A waveguide of width 4 with three bulges

x | 0 | 2 | 6 | 8 | 14 | 16 | 17 | 23
ceiling | 4 | 5 | 8 | 6 | 8 | 4 | 5 | 5
floor | 0 | 1 | 1 | 0 | 1 | 0 | 0 | 1

Two hard walls run straight between these heights, and level beyond them. Bound the eigenvalues λₙ of −∇² below the continuum.

Bounds are rounded outwards (lower ones down, upper ones up), and all levels with the potential V are rounded down. Gaps and percentages come from the printed numbers.

The continuum's edge is π²/16 = 0.6168503. A cross-section of width w costs at least V = π²/w², so the lowest level of −f″ + Vf is a lower bound. Trial states f(x) times the local transverse ground state instead see W = V + (π²(a² + ab + b²)/3 + (a − b)²/4)/w², where a and b are the floor's and ceiling's slopes. So every level of −f″ + Wf is an upper bound (Born–Huang).

x | w | a, b | Ww²
0 to 2 | 4 | 1/2, 1/2 | 5π²/4 = 12.34
2 to 6 | 4 to 7 | 0, 3/4 | 19π²/16 + 9/64 = 11.86
6 to 8 | 7 to 6 | −1/2, −1 | 19π²/12 + 1/16 = 15.69
8 to 14 | 6 to 7 | 1/6, 1/3 | 115π²/108 + 1/144 = 10.52
14 to 16 | 7 to 4 | −1/2, −2 | 11π²/4 + 9/16 = 27.70
16 to 17 | 4 to 5 | 0, 1 | 4π²/3 + 1/4 = 13.41
17 to 23 | 5 to 4 | 1/6, 0 | 109π²/108 + 1/144 = 9.968

At the energy edge − κ², the solution that decays on the left starts with f′/f = κ. By Sturm, a level lies lower exactly if f has a node or ends with f′/f < −κ. In unit steps, integrate with each step's least V at κ = 0.6, and with its largest W at κ = 0.5. The integration carries unrounded values.

to x | w there | least V | f′/f | largest W | f′/f
1 | 4 | 0.617 | 0.600 | 0.771 | 0.595
2 | 4 | 0.617 | 0.600 | 0.771 | 0.624
3 | 19/4 | 0.437 | 0.492 | 0.741 | 0.615
4 | 11/2 | 0.326 | 0.378 | 0.526 | 0.484
5 | 25/4 | 0.253 | 0.271 | 0.392 | 0.344
6 | 7 | 0.201 | 0.168 | 0.304 | 0.207
7 | 13/2 | 0.201 | 0.095 | 0.371 | 0.175
8 | 6 | 0.234 | 0.066 | 0.436 | 0.207
9 | 37/6 | 0.260 | 0.064 | 0.292 | 0.108
10 | 19/3 | 0.246 | 0.050 | 0.277 | 0.013
11 | 13/2 | 0.234 | 0.025 | 0.262 | −0.094
12 | 20/3 | 0.222 | −0.010 | 0.249 | −0.241
13 | 41/6 | 0.211 | −0.056 | 0.237 | −0.504
14 | 7 | 0.201 | −0.120 | 0.225 | −1.385
15 | 11/2 | 0.201 | −0.201 | 0.916 | node
16 | 4 | 0.326 | −0.165 | 1.731 | –
17 | 5 | 0.395 | −0.039 | 0.838 | –
18 | 29/6 | 0.395 | 0.096 | 0.427 | –
19 | 14/3 | 0.422 | 0.232 | 0.458 | –
20 | 9/2 | 0.453 | 0.342 | 0.492 | –
21 | 13/3 | 0.487 | 0.422 | 0.531 | –
22 | 25/6 | 0.526 | 0.482 | 0.574 | –
23 | 4 | 0.568 | 0.532 | 0.623 | –

The first ends above −0.6 with no node, so no level is below 0.2568. The second has a node, so λ₁ ≤ 0.3669. These and finer steps give these levels, where with V only the first is a bound:

step | levels with V | with W
1 | 0.2634, 0.3581, 0.4958, 0.5906 | 0.3568, 0.5312, 0.6011
1/4 | 0.2756, 0.3812, 0.5201, 0.6037 | 0.3431, 0.4990, 0.5847
1/32 | 0.2793, 0.3885, 0.5278, 0.60756 | 0.3393, 0.4908, 0.5795

Cutting off a lead 1.5 widths down with a Robin wall of coefficient κ leaves a tail that costs at least its threshold minus κ². So λₙ is at least the smaller of that and the cut region's n-th level, which finite elements bound by Lehmann–Goerisch. The same functions, with tails that decay at the rate κ, give upper bounds. Binding is the edge minus the upper bound.

n | κ | lower | upper | binding/edge | gap/binding
1 | 0.5524 | 0.311580 | 0.311584 | 49.5% | 0.0013%
2 | 0.411 | 0.447796 | 0.447809 | 27.4% | 0.0077%
3 | 0.24 | 0.559175 | 0.559212 | 9.34% | 0.064%

Neumann cuts at x = 0 and 23 leave level 4 at or above 0.6508, so exactly three levels lie below the edge. Of the binding energies of the first three, in steps of 1/32, V gives 111%, 135% and 154%, and W gives 91%, 75% and 65%. The stepped V also has one spurious level.